Certified correlations of a spin-(1, ½, ½) Heisenberg strip with three sites, one triangle and one square per cell

Each cell n ∈ ℤ has spins aₙ, bₙ and cₙ of lengths 1, ½ and ½ (ħ = 1), and

H = Σₙ [aₙ·bₙ + bₙ·aₙ₊₁ + aₙ·cₙ + cₙ·aₙ₊₂ + bₙ·bₙ₊₁ + cₙ·cₙ₊₁].

Bound the mean of O = cₙ·aₙ₊₂, averaged over n, in every ground state, and then other correlations.

Bounds, including those on probabilities, are rounded outwards (lower ones down, upper ones up). Widths and probabilities come from the printed bounds.

The spectrum of O runs from −1 to 0.5. A matrix-product state of bond dimension χ = 48 has energy at most U = −2.4115 per cell. A ground state of H is a trial state for H + tΣₙO, so if that operator's energy is at least L(t), then t⟨O⟩ ≥ L(t) − U.

For t = −0.5, that operator is the sum of the translates of

K = 0.32 a₁·b₁ + 0.68 a₂·b₂ + 0.68 b₁·a₂ + 0.32 b₂·a₃ + 0.56 a₁·c₁ + 0.44 a₂·c₂ + 0.5 c₁·a₃ + b₁·b₂ + c₁·c₂.

The lowest sectors of K begin at −2.247 for total spin 0, −2.362 for 1 and −2.359 for 2. So ⟨O⟩ ≤ (−2.362 + 2.4115)/(−0.5) ≤ −0.099.

Averaged over translations, any state's density matrix on the consecutive sites b₁, c₁, a₂, b₂, c₂, a₃, b₃, c₃, a₄ (written b₁…a₄) has equal marginals on its first and last six spins. Minimizing the energy over all such matrices, at round values of t picked with hindsight from the optimization below, gives:

t | L(t) | ⟨O⟩
−2 | −2.414 | ≤ 0.002
−1 | −2.090 | ≤ −0.321
−0.5 | −2.253 | ≤ −0.317
1 | −3.363 | ≥ −0.952
2 | −4.290 | ≥ −0.940
5 | −7.206 | ≥ −0.959

With t optimized for each side, and shown rounded, the interval closes as follows. Each row rests on separate certificates, which are not printed. At infinite t, H drops out, which leaves a bound on O alone, such as an end of its spectrum. Widths are fractions of the operator's spectral range.

best cluster tried of each length, by L(0) | L(0) | best t (lower, upper) | ⟨O⟩ | width | time
b₁…a₃ | −3.093 | ∞, −0.99 | −1 to −0.188 | 54% | 0.09 s
a₁…a₃ | −2.670 | 6.0, −0.883 | −0.992 to −0.283 | 47% | 0.1 s
c₁…a₄ | −2.583 | 2.0, −0.793 | −0.952 to −0.329 | 42% | 0.2 s
b₁…a₄ | −2.560 | 1.7, −0.718 | −0.939 to −0.358 | 39% | 0.7 s

Without any U, b₁…a₄ allows −1 to 0.5; with U = −1.618 (χ = 1), −1 to 0.395; with U = −2.027 (χ = 2), −1 to 0.056; with U = −2.302 (χ = 4), −0.981 to −0.219; with U = −2.377 (χ = 8), −0.956 to −0.311.

The same method bounds other means. The last two columns, from the density matrix that gives L(0) and from the trial state, are uncertified.

operator | spectral range | proved on b₁…a₄ | width | at L(0) | trial state
aₙ·bₙ | 1.5 | −1 to 0.295 | 86% | −0.664 | −0.633
bₙ·aₙ₊₁ | 1.5 | −1 to 0.322 | 88% | −0.620 | −0.633
aₙ·cₙ | 1.5 | −0.933 to −0.343 | 39% | −0.667 | −0.611
cₙ·aₙ₊₂ | 1.5 | −0.939 to −0.358 | 39% | −0.676 | −0.611
bₙ·bₙ₊₁ | 1 | −0.337 to 0.25 | 59% | 0.160 | 0.162
cₙ·cₙ₊₁ | 1 | −0.345 to 0.239 | 58% | −0.093 | −0.085
bₙ·cₙ | 1 | −0.171 to 0.248 | 42% | 0.132 | 0.126
cₙ·aₙ₊₁ | 1.5 | −0.519 to 0.392 | 61% | −0.047 | −0.056
aₙ·aₙ₊₁ | 3 | −0.840 to 0.910 | 58% | 0.402 | 0.394

These averages over n have consequences. The spins aₙ and bₙ add up to ½ with mean probability 13.6 to 100.0%. The spins bₙ and aₙ₊₁ add up to ½ with mean probability 11.8 to 100.0%. The spins aₙ and cₙ add up to ½ with mean probability 56.2 to 95.6%. The spins cₙ and aₙ₊₂ add up to ½ with mean probability 57.2 to 96.0%. The signs of ⟨aₙ·bₙ⟩, ⟨bₙ·aₙ₊₁⟩, ⟨bₙ·bₙ₊₁⟩, ⟨cₙ·cₙ₊₁⟩, ⟨bₙ·cₙ⟩, ⟨cₙ·aₙ₊₁⟩ and ⟨aₙ·aₙ₊₁⟩ stay open.